Limits on short-range order in an alloy on the trellis lattice

The infinite trellis lattice has sites (0,0), (0,1), repeated with periods (2,0) and (1,2), with metric R² = x² + 3y². A fraction θ of the sites hold solute atoms (n = 1), and the rest host atoms (n = 0). Each symmetry class of pairs has a mean P = ⟨nᵢnⱼ⟩ and a Warren–Cowley parameter α = (P − θ²)/(θ − θ²).

class | R² | example | pairs per site
1 | 3 | (0,0) to (0,1) | 1/2
2 | 4 | (1,−1) to (0,0) | 1
2′ | 4 | (0,0) to (2,0) | 1
3 | 7 | (0,0) to (2,1) | 1

Bound α₃ from both sides, over all arrangements with (θ, α₁, α₂, α₂′) = (1/5, 0.1, 0.7, 0.4), (1/2, −0.8, −0.25, −0.2), (1/5, 0.7, 0.2, 0.25), (1/5, 0.35, 0.35, 0.8) or (2/5, −0.15, −0.2, −0.6).

An inequality that holds in every state of a small cluster can be averaged over all the cluster's symmetry images. That makes it a linear constraint on the moments (θ, P₁, P₂, P₂′, P₃) in any configuration, periodic or not. Below, a, b, c, … are the values on a cluster's sites, in order, and brackets give the classes of their pairs. Coexisting domains of periodic structures attain any weighted mean of their moments.

For (1/5, 0.1, 0.7, 0.4), P = (1 + 4α)/25.
Trivially P₁ ≥ 0, so α₁ ≥ −1/4. Let I be the pure host, with moments (0, 0, 0, 0, 0). Let II be solute atoms only where 2x − y ≡ 0 mod 8 (4-site cell), with moments (1/4, 0, 0, 0, 0). The mixture (1/5) I + (4/5) II attains it.
On the pair a (0,0), b (0,1) [in class 1], L₁ = ⟨b(1−a)⟩ = θ − P₁ ≥ 0.
P₁ = θ − L₁ ≤ 1/5, so α₁ ≤ 1. Let III be the pure solute, with moments (1, 1, 1, 1, 1). The mixture (4/5) I + (1/5) III attains it.

Now fix α₁ = 0.1, so that P₁ = 7/125.
Trivially P₂ ≥ 0, so α₂ ≥ −1/4. Let IV be solute atoms only where x ≡ 0 mod 2 (4-site cell), with moments (1/2, 1/2, 0, 1/2, 1/2). The mixture (39/125) I + (72/125) II + (14/125) IV attains it.
On (1,−1), (0,0) [in class 2], L₂ = ⟨a(1−b)⟩ = θ − P₂ ≥ 0.
P₂ = θ − L₂ ≤ 1/5, so α₂ ≤ 1. Let V be solute atoms only where x + y ≡ 0 mod 2 (4-site cell), with moments (1/2, 0, 1/2, 1/2, 0). The mixture (82/125) I + (36/125) V + (7/125) III attains it.

Now fix α₂ = 0.7, so that P₁ = 7/125 and P₂ = 19/125.
On the equilateral triangle a (1,−1), b (0,0), c (2,0) [ab, ac in class 2; bc in 2′], the integer N = b+c−a has ⟨N⟩ = θ and ⟨N²⟩ = 3θ − 4P₂ + 2P₂′, so N(N−1) ≥ 0 gives L₃ = θ − 2P₂ + P₂′ ≥ 0.
P₂′ = 2P₂ + L₃ − θ ≥ 13/125, so α₂′ ≥ 2/5. Let VI be solute atoms only at (0,0), (1,3), with periods (4,0), (2,4) (8-site cell), with moments (1/4, 0, 1/8, 0, 0). The mixture (58/125) I + (48/125) VI + (12/125) V + (7/125) III attains it.
On (0,0), (2,0) [in class 2′], L₄ = ⟨b(1−a)⟩ = θ − P₂′ ≥ 0.
P₂′ = θ − L₄ ≤ 1/5, so α₂′ ≤ 1. Let VII be solute atoms only where y ≡ 0 mod 2 (2-site cell), with moments (1/2, 0, 0, 1/2, 0). The mixture (82/125) I + (12/125) VII + (24/125) V + (7/125) III attains it.

Now fix α₂′ = 0.4, so that P₁ = 7/125, P₂ = 19/125 and P₂′ = 13/125.
Trivially P₃ ≥ 0, so α₃ ≥ −1/4. Let VIII be solute atoms only where 2x − y ≡ 0, 7 mod 8 (4-site cell), with moments (1/2, 1/2, 1/4, 0, 0). The mixture (13/25) I + (4/25) VI + (26/125) V + (14/125) VIII attains it.
On (0,0), (2,0), (0,1) [ac in 1; ab in 2′; bc in 3], (a−b+c)(a−b+c−1) ≥ 0 gives L₅ = θ + P₁ − P₂′ − P₃ ≥ 0.
P₃ = θ + P₁ − P₂′ − L₅ ≤ 19/125, so α₃ ≤ 7/10. Let IX be solute atoms only where 2x − y ≡ 0, 3 mod 8 (4-site cell), with moments (1/2, 0, 1/4, 0, 1/2). The mixture (82/125) I + (24/125) IX + (12/125) V + (7/125) III attains it. These bounds on α₃ span 76% of a lone pair's range, −1/4 to 1.

For (1/2, −0.8, −0.25, −0.2), P = (1 + α)/4, so P₁ = 1/20, P₂ = 3/16 and P₂′ = 1/5.
On the sites of L₅, (a+b+c−1)(a+b+c−2) ≥ 0 gives L₆ = 1 − 3θ + P₁ + P₂′ + P₃ ≥ 0.
P₃ = 3θ + L₆ − 1 − P₁ − P₂′ ≥ 1/4, so α₃ ≥ 0. The mixture (13/40) VII + (1/2) IX + (3/40) V + (1/10) VIII attains it.
P₃ = θ + P₁ − P₂′ − L₅ ≤ 7/20, so α₃ ≤ 2/5. The mixture (9/40) VII + (3/5) IX + (3/40) V + (1/10) IV attains it. These bounds on α₃ span 20% of a lone pair's range, −1 to 1.

For (1/5, 0.7, 0.2, 0.25), P = (1 + 4α)/25, so P₁ = 19/125, P₂ = 9/125 and P₂′ = 2/25.
On the sites of L₅, (b+c−a)(b+c−a−1) ≥ 0 gives L₇ = θ − P₁ − P₂′ + P₃ ≥ 0.
P₃ = P₁ + P₂′ + L₇ − θ ≥ 4/125, so α₃ ≥ −1/20. The mixture (3/5) I + (9/125) VII + (3/125) V + (8/125) IV + (6/25) VIII attains it.
On the sites of L₅, (a+b−c)(a+b−c−1) ≥ 0 gives L₈ = θ − P₁ + P₂′ − P₃ ≥ 0.
P₃ = θ − P₁ + P₂′ − L₈ ≤ 16/125, so α₃ ≤ 11/20. The mixture (153/250) I + (12/125) IX + (17/125) IV + (18/125) VIII + (3/250) III attains it. These bounds on α₃ span 48% of a lone pair's range, −1/4 to 1.

For (1/5, 0.35, 0.35, 0.8), P = (1 + 4α)/25, so P₁ = 12/125, P₂ = 12/125 and P₂′ = 21/125.
P₃ = P₁ + P₂′ + L₇ − θ ≥ 8/125, so α₃ ≥ 3/20. The mixture (3/5) I + (6/125) VII + (4/25) V + (16/125) IV + (8/125) VIII attains it.
P₃ = θ + P₁ − P₂′ − L₅ ≤ 16/125, so α₃ ≤ 11/20. The mixture (76/125) I + (8/125) IX + (18/125) V + (22/125) IV + (1/125) III attains it. These bounds on α₃ span 32% of a lone pair's range, −1/4 to 1. They rule out α₃ = 0.

For (2/5, −0.15, −0.2, −0.6), P = (4 + 6α)/25, so P₁ = 31/250, P₂ = 14/125 and P₂′ = 2/125.
On the rectangle a (0,0), b (2,0), c (0,1), d (2,1) [ac, bd in 1; ab, cd in 2′; ad, bc in 3], N = a+b+c+d has ⟨N⟩ = 4θ and ⟨N²⟩ = 4θ + 4P₁ + 4P₂′ + 4P₃, so (N−1)(N−2) ≥ 0 gives L₉ = 1 − 4θ + 2P₁ + 2P₂′ + 2P₃ ≥ 0.
P₃ = (4θ + L₉ − 1 − 2P₁ − 2P₂′)/2 ≥ 4/25, so α₃ ≥ 0. Let X be solute atoms only where 2x + y ≡ 0, 5 mod 6 (6-site cell), with moments (1/3, 0, 0, 0, 1/6). The mixture (2/125) VI + (72/125) X + (16/125) IX + (4/125) V + (31/125) VIII attains it.
On a (−1,−1), b (1,−1), c (−2,0), d (0,0), e (2,0), f (0,1), add these lines, whose means follow the arrows:
  f − (a + b + d) → −2θ
  −df → −P₁
  ac + ad + bd + be → 4P₂
  ab + cd + de → 3P₂′
  −(cf + ef) → −2P₃
Over 2⁶ states the least sum is −1, so L₁₀ = 1 − 2θ − P₁ + 4P₂ + 3P₂′ − 2P₃ ≥ 0.
P₃ = (1 − 2θ − P₁ + 4P₂ + 3P₂′ − L₁₀)/2 ≤ 143/500, so α₃ ≤ 21/40. Let XI be solute atoms only at (0,0), (2,1), with periods (4,0), (2,4) (8-site cell), with moments (1/4, 0, 0, 0, 1/4). Let XII be solute atoms only where x ≡ 0 mod 3 (6-site cell), with moments (1/3, 1/3, 0, 0, 0). The mixture (4/25) XI + (9/250) X + (81/250) XII + (56/125) IX + (4/125) IV attains it. These bounds on α₃ span 32% of a lone pair's range, −2/3 to 1.

The searches whose results were kept took 0.07 s, with candidate clusters and inequalities already listed.